H₅⁴⁺ as a centred square, lowest π state: a two-sided bound from Temple's inequality, with the next level bounded by Sturmians

An electron moves around these fixed nuclei, with positions (x, y, z) in bohr:
  1: charge 1 at (0, 0, 0)
  2: charge 1 at (2.4, 0, 0)
  3: charge 1 at (0, 2.4, 0)
  4: charge 1 at (−2.4, 0, 0)
  5: charge 1 at (0, −2.4, 0)
E is the lowest level that is odd in z. In atomic units, without the constant repulsion between the nuclei, H = −∇²/2 + V, where V is the sum over the nuclei of −(charge)/(distance from the nucleus). The lowest such state is χ = z times a positive function, as it has no nodes beyond those that its symmetry forces. Since ∇²χ = 0, ∇²(χf) = χΔf, where Δf = ∇²f + 2∇χ·∇f/χ.
A variational calculation with many Gaussians gives E ≈ −1.3322 (computed). It guides the search, but the proof does not rely on it. The task is to bound E from both sides, without a basis set. Proved bounds are rounded outwards at each step, and the window comes from the printed bounds.

Let E₁ be the next level among states that are odd in z and even in x and y, as the lowest one is. On these states (H − E)(H − E₁) ≥ 0, as no level lies between. For a trial state with mean ⟨H⟩ < E₁ and variance σ² = ⟨H²⟩ − ⟨H⟩², that gives
  ⟨H⟩ − σ²/(E₁ − ⟨H⟩) ≤ E ≤ ⟨H⟩ (Temple's inequality).
E₁ may be replaced by a proved lower bound that is still above ⟨H⟩, but not by a variational estimate, which is too high. So first bound E₁ from below.

Let T = (k² − ∇²)/2. By the Birman–Schwinger principle, H has as many levels below −k²/2 as −kT⁻¹V has eigenvalues above k. For one nucleus of charge Z, that operator's eigenvalues are Z/n, and its eigenfunctions are the Sturmians of shell n, which are hydrogen-like orbitals that all have the exponent k. Keep the shells n ≤ N on each nucleus, and raise its other eigenvalues to Z/(N + 1). In the inner product ⟨f|T|g⟩, that gives
  −kT⁻¹V ≤ C + F,
where the number C is the sum of Z/(N + 1) over the nuclei, and F is the sum of Z(1/n − 1/(N + 1)) times the projection on each shell that is kept. F has finite rank, so its eigenvalues are those of a small matrix of the Sturmians' overlaps. These are polynomials times exponentials, such as (1 + kR) exp(−kR) for two 1s Sturmians a distance R apart. If C plus F's second largest eigenvalue on these states is at most k, then E₁ ≥ −k²/2. Each step tries one more shell on each group of nuclei, up to N = 3, and keeps the best if it gains enough. Here are the smallest such k, rounded up, as shells are added, where N is listed for the groups of nuclei {1} and {2, 3, 4, 5}:
  N | size of the matrix | C | k | F's two largest eigenvalues | −k²/2, rounded down
  2, 2 | 3 | 1.667 | 1.83 | 0.223, 0.154 | −1.68
  3, 2 | 4 | 1.583 | 1.75 | 0.296, 0.165 | −1.54
  2, 3 | 7 | 1.333 | 1.57 | 0.397, 0.228 | −1.24 (kept)
  3, 3 | 8 | 1.250 | 1.48 | 0.499, 0.223 | −1.10 (kept)
At k = 1.48, the condition was verified in interval arithmetic, which proves E₁ ≥ −1.1.

Terms that are alike share a coefficient, and are written as sums:
  Σ is over all the nuclei
  Σ_A is over nucleus 1
  Σ_B is over nuclei 2, 3, 4 and 5
  Σ_K is over the pairs (1, 2), (1, 3), (1, 4) and (1, 5), 2.4 apart
  Σ_L is over the pairs (2, 3), (2, 5), (3, 4) and (4, 5), 3.4 apart
  Σ_T is over the triples (1, 2, 3), (1, 2, 5), (1, 3, 4) and (1, 4, 5)
Inside a sum, a, b and d are the electron's distances from the first, second and third nucleus. So |∇a| = 1 and Δa = 4/a, and c = ∇a·∇b is the cosine of the angle between the directions to the two nuclei. Also r² = x² + y² + z².

Now take ψ = χP, with P a combination of Slater-like functions, so that Hψ = χ(VP − ΔP/2). The variance is the mean square of Hψ/ψ − ⟨H⟩, the deviation of the local energy. The tables of regions show where that is large, but do not steer the search. Each round scans a fixed list of functions, with exponents and constants sized from the variational calculation, skipping any that are nearly combinations of those in use. Of the candidates that do not raise ⟨H⟩ too far, it keeps the one that gives the least σ². The others shown are sampled afterwards, favouring a low σ² or ⟨H⟩ but leaving out near-ties with the one kept. These rounds are only computed, and the last state is then treated rigorously.

Using the computed E, draw an exponent at random near 0.9√(−2E), and round it. Start with equal orbitals on all the nuclei, P = Σ(exp(−1.5a)).
Then ⟨H⟩ ≈ −1.160 and σ² ≈ 0.42. Temple's correction is about 0.42/0.060 ≈ 7.0.

Round 1. The variance comes from these regions:
  region | probability | share of σ² | mean deviation there
  within 1 of nucleus 1 | 4% | 8% | 0.5
  within 1 of nucleus 2, 3, 4 or 5 | 10% | 67% | 1.3
  in between | 81% | 24% | −0.17
  over 3 from every nucleus | 5% | 1% | −0.29
Some of the candidates have these Laplacians:
  f = Σ_L((a − b) exp(−1.5a) + (b − a) exp(−1.5b)), Δf = Σ_L((4/a − 4/b − 9 + 6b/a + 2.25a − 2.25b + 3c) exp(−1.5a) + (−4/a + 4/b − 9 + 6a/b − 2.25a + 2.25b + 3c) exp(−1.5b)).
  f = Σ_A(a² exp(−2a)), Δf = Σ_A((10 − 16a + 4a²) exp(−2a)).
  f = Σ_B(a² exp(−4a)), Δf = Σ_B((10 − 32a + 16a²) exp(−4a)).
  f = Σ_K((a + b) exp(−0.75a − 0.75b)), Δf = Σ_K((4/a + 4/b − 9 − 3a/b − 3b/a + 1.125a + 1.125b − 3c + 1.125ac + 1.125bc) exp(−0.75a − 0.75b)).
  f = Σ_K(exp(−a − b)), Δf = Σ_K((−4/a − 4/b + 2 + 2c) exp(−a − b)).
With the coefficients that minimize σ² for each of the 84 candidates, the results include:
  function | its coefficient | ⟨H⟩ | σ²
  Σ_L((a − b) exp(−1.5a) + (b − a) exp(−1.5b)) | 0.13 | −1.3025 | 0.104
  Σ_A(a² exp(−2a)) | 4.9 | −1.3164 | 0.0613
  Σ_B(a² exp(−4a)) | −1.1 | −1.1801 | 0.410
  Σ_K((a + b) exp(−0.75a − 0.75b)) | 4.0 | −1.3218 | 0.00766
  Σ_T(exp(−0.5a − 0.5b − 0.5d)) | 270 | −1.3278 | 0.00589
  Σ_K(exp(−a − b)) | 30 | −1.2104 | 0.221
Keep Σ_T(exp(−0.5a − 0.5b − 0.5d)). Rounded, P = Σ(exp(−1.5a)) + 300 Σ_T(exp(−0.5a − 0.5b − 0.5d)).
Then ⟨H⟩ ≈ −1.328 and σ² ≈ 0.0059. Temple's correction is about 0.0059/0.23 ≈ 0.026.

Round 2. The variance comes from these regions:
  region | probability | share of σ² | mean deviation there
  within 1 of nucleus 1 | 4% | 5% | 0.06
  within 1 of nucleus 2, 3, 4 or 5 | 3% | 9% | 0.10
  in between | 86% | 80% | within ±0.005
  over 3 from every nucleus | 7% | 6% | −0.07
Some of the candidates have these Laplacians:
  f = Σ_L(b² exp(−1.5a) + a² exp(−1.5b)), Δf = Σ_L((10 − 6b²/a + 2.25b² − 6bc) exp(−1.5a) + (10 − 6a²/b + 2.25a² − 6ac) exp(−1.5b)).
  f = exp(−1.5√(10 + r²)), Δf = (2.25r²/(10 + r²) + 1.5r²/((10 + r²)√(10 + r²)) − 7.5/√(10 + r²)) exp(−1.5√(10 + r²)).
  f = Σ_A(exp(−1.5a)), Δf = Σ_A((2.25 − 6/a) exp(−1.5a)).
  f = exp(−1.5√(5 + r²)), Δf = (2.25r²/(5 + r²) + 1.5r²/((5 + r²)√(5 + r²)) − 7.5/√(5 + r²)) exp(−1.5√(5 + r²)).
With the coefficients that minimize σ² for each of the 83 candidates, the results include:
  function | its coefficient | ⟨H⟩ | σ²
  Σ_L(b² exp(−1.5a) + a² exp(−1.5b)) | −0.049 | −1.32860 | 0.00492
  exp(−1.5√(10 + r²)) | 270 | −1.33193 | 7.14×10⁻⁴
  Σ_A(exp(−1.5a)) | no gain (meaning under about 1%)
  exp(−1.5√(5 + r²)) | 91 | −1.33122 | 0.00122
  Σ_L(exp(−1.5b)/(5 + a) + exp(−1.5a)/(5 + b)) | −3.6 | −1.32779 | 0.00583
Keep exp(−1.5√(10 + r²)). Rounded, P = Σ(exp(−1.5a)) + 25 Σ_T(exp(−0.5a − 0.5b − 0.5d)) + 270 exp(−1.5√(10 + r²)).
Then ⟨H⟩ ≈ −1.3319 and σ² ≈ 7.2×10⁻⁴. Temple's correction is about 7.2×10⁻⁴/0.23 ≈ 0.0031.

Round 3. The variance comes from these regions:
  region | probability | share of σ² | mean deviation there
  within 1 of nucleus 1 | 4% | 25% | −0.06
  within 1 of nucleus 2, 3, 4 or 5 | 2% | 15% | 0.04
  in between | 85% | 52% | −0.001
  over 3 from every nucleus | 9% | 8% | 0.022
Some of the candidates have these Laplacians:
  f = Σ_A(a exp(−4a)), Δf = Σ_A((4/a − 24 + 16a) exp(−4a)).
  f = Σ_K((a − b) exp(−1.5a)), Δf = Σ_K((4/a − 4/b − 9 + 6b/a + 2.25a − 2.25b + 3c) exp(−1.5a)).
  f = Σ_L(exp(−1.5a − 0.75b) + exp(−0.75a − 1.5b)), Δf = Σ_L((−6/a − 3/b + 2.8125 + 2.25c) exp(−1.5a − 0.75b) + (−3/a − 6/b + 2.8125 + 2.25c) exp(−0.75a − 1.5b)).
  f = Σ_L(ab exp(−2a − 2b)), Δf = Σ_L((4a/b + 4b/a − 12a − 12b + 2c + 8ab − 4ac − 4bc + 8abc) exp(−2a − 2b)).
  f = Σ_B(a³ exp(−1.5a)), Δf = Σ_B((18a − 15a² + 2.25a³) exp(−1.5a)).
  f = Σ_L(exp(−2a − 2b)), Δf = Σ_L((−8/a − 8/b + 8 + 8c) exp(−2a − 2b)).
With the coefficients that minimize σ² for each of the 82 candidates, the results include:
  function | its coefficient | ⟨H⟩ | σ²
  Σ_A(a exp(−4a)) | 3.7 | −1.33196 | 5.80×10⁻⁴
  Σ_K((a − b) exp(−1.5a)) | −0.12 | −1.33198 | 4.85×10⁻⁴
  Σ_L(exp(−1.5a − 0.75b) + exp(−0.75a − 1.5b)) | −3.3 | −1.33211 | 2.83×10⁻⁴
  Σ_L(ab exp(−2a − 2b)) | −100 | −1.33212 | 4.26×10⁻⁴
  Σ_B(a³ exp(−1.5a)) | −0.012 | −1.33196 | 7.03×10⁻⁴
  Σ_L(exp(−2a − 2b)) | −160 | −1.33212 | 3.27×10⁻⁴
Keep Σ_L(exp(−1.5a − 0.75b) + exp(−0.75a − 1.5b)). Rounded, P = Σ(exp(−1.5a)) + 16 Σ_T(exp(−0.5a − 0.5b − 0.5d)) + 160 exp(−1.5√(10 + r²)) − 3 Σ_L(exp(−1.5a − 0.75b) + exp(−0.75a − 1.5b)).
Then ⟨H⟩ ≈ −1.3321 and σ² ≈ 2.9×10⁻⁴. Temple's correction is about 2.9×10⁻⁴/0.23 ≈ 0.0013.

Round 4. The variance comes from these regions:
  region | probability | share of σ² | mean deviation there
  within 1 of nucleus 1 | 4% | 12% | −0.011
  within 1 of nucleus 2, 3, 4 or 5 | 2% | 15% | −0.003
  in between | 85% | 56% | −0.002
  over 3 from every nucleus | 9% | 17% | 0.022
Some of the candidates have these Laplacians:
  f = Σ_A(a³ exp(−1.5a)), Δf = Σ_A((18a − 15a² + 2.25a³) exp(−1.5a)).
  f = Σ_K(exp(−1.5b)/(2 + a)), Δf = Σ_K((−6/(b(2 + a)) + 2.25/(2 + a) − 4/(a(2 + a)²) + 3c/(2 + a)² + 2/(2 + a)³) exp(−1.5b)).
  f = Σ_B(a² exp(−1.5a)), Δf = Σ_B((10 − 12a + 2.25a²) exp(−1.5a)).
With the coefficients that minimize σ² for each of the 81 candidates, the results include:
  function | its coefficient | ⟨H⟩ | σ²
  Σ_A(a³ exp(−1.5a)) | −0.076 | −1.33219 | 2.18×10⁻⁴
  Σ_K(exp(−1.5b)/(2 + a)) | no gain
  Σ_B(a² exp(−1.5a)) | −0.040 | −1.33214 | 2.65×10⁻⁴
  Σ_L((a − b) exp(−1.5a) + (b − a) exp(−1.5b)) | 0.034 | −1.33209 | 2.68×10⁻⁴
  Σ_T(abd exp(−0.5a − 0.5b − 0.5d)) | −0.024 | −1.33218 | 2.23×10⁻⁴
Keep Σ_A(a³ exp(−1.5a)). Rounded, P = Σ(exp(−1.5a)) + 15 Σ_T(exp(−0.5a − 0.5b − 0.5d)) + 170 exp(−1.5√(10 + r²)) − 3 Σ_L(exp(−1.5a − 0.75b) + exp(−0.75a − 1.5b)) − 0.08 Σ_A(a³ exp(−1.5a)).
Then ⟨H⟩ ≈ −1.33219 and σ² ≈ 2.2×10⁻⁴. Temple's correction is about 2.2×10⁻⁴/0.23 ≈ 9.6×10⁻⁴.

Round 5. The variance comes from these regions:
  region | probability | share of σ² | mean deviation there
  within 1 of nucleus 1 | 4% | 12% | −0.004
  within 1 of nucleus 2, 3, 4 or 5 | 2% | 25% | within ±0.005
  in between | 85% | 60% | within ±0.0005
  over 3 from every nucleus | 9% | 3% | 0.004
Some of the candidates have these Laplacians:
  f = Σ_L((a² − b²) exp(−2a) + (b² − a²) exp(−2b)), Δf = Σ_L((−16a + 8b²/a + 4a² − 4b² + 8bc) exp(−2a) + (8a²/b − 16b − 4a² + 8ac + 4b²) exp(−2b)).
  f = Σ_K((a² − b²) exp(−4a)), Δf = Σ_K((−32a + 16b²/a + 16a² − 16b² + 16bc) exp(−4a)).
  f = z² exp(−2√(10 + r²)), Δf = (6 + 4r²z²/(10 + r²) + 2r²z²/((10 + r²)√(10 + r²)) − 18z²/√(10 + r²)) exp(−2√(10 + r²)).
  f = Σ_A(exp(−1.5a)/(2 + a)), Δf = Σ_A((−6/(a(2 + a)) + 2.25/(2 + a) − 4/(a(2 + a)²) + 3/(2 + a)² + 2/(2 + a)³) exp(−1.5a)).
  f = Σ_B(exp(−2a)), Δf = Σ_B((4 − 8/a) exp(−2a)).
  f = Σ_B(a exp(−2a)), Δf = Σ_B((4/a − 12 + 4a) exp(−2a)).
With the coefficients that minimize σ² for each of the 78 candidates, the results include:
  function | its coefficient | ⟨H⟩ | σ²
  Σ_L((a² − b²) exp(−2a) + (b² − a²) exp(−2b)) | 0.016 | −1.332194 | 1.29×10⁻⁴
  Σ_K((a² − b²) exp(−4a)) | no gain
  z² exp(−2√(10 + r²)) | −14 | −1.332205 | 2.04×10⁻⁴
  Σ_A(exp(−1.5a)/(2 + a)) | no gain
  Σ_B(exp(−2a)) | −0.42 | −1.332192 | 1.65×10⁻⁴
  Σ_B(a exp(−2a)) | 0.19 | −1.332196 | 1.94×10⁻⁴
Keep Σ_L((a² − b²) exp(−2a) + (b² − a²) exp(−2b)). Rounded, P = Σ(exp(−1.5a)) + 9 Σ_T(exp(−0.5a − 0.5b − 0.5d)) + 130 exp(−1.5√(10 + r²)) − 1.5 Σ_L(exp(−1.5a − 0.75b) + exp(−0.75a − 1.5b)) − 0.08 Σ_A(a³ exp(−1.5a)) + 0.016 Σ_L((a² − b²) exp(−2a) + (b² − a²) exp(−2b)).
Then ⟨H⟩ ≈ −1.33219 and σ² ≈ 1.3×10⁻⁴. Temple's correction is about 1.3×10⁻⁴/0.23 ≈ 5.7×10⁻⁴.
One more round finds a smaller σ², but it is below the search's preset floor on σ², so that state is not kept, and the search stops.

For the last state kept, integration with interval arithmetic on boxes, with separate bounds at the nuclei and far away, gives −1.332238 ≤ ⟨H⟩ ≤ −1.332148 and σ² ≤ 1.33×10⁻⁴. Temple's correction is at most 1.33×10⁻⁴/0.232 ≤ 5.74×10⁻⁴, which proves −1.332812 ≤ E ≤ −1.332148, a window of 6.6×10⁻⁴.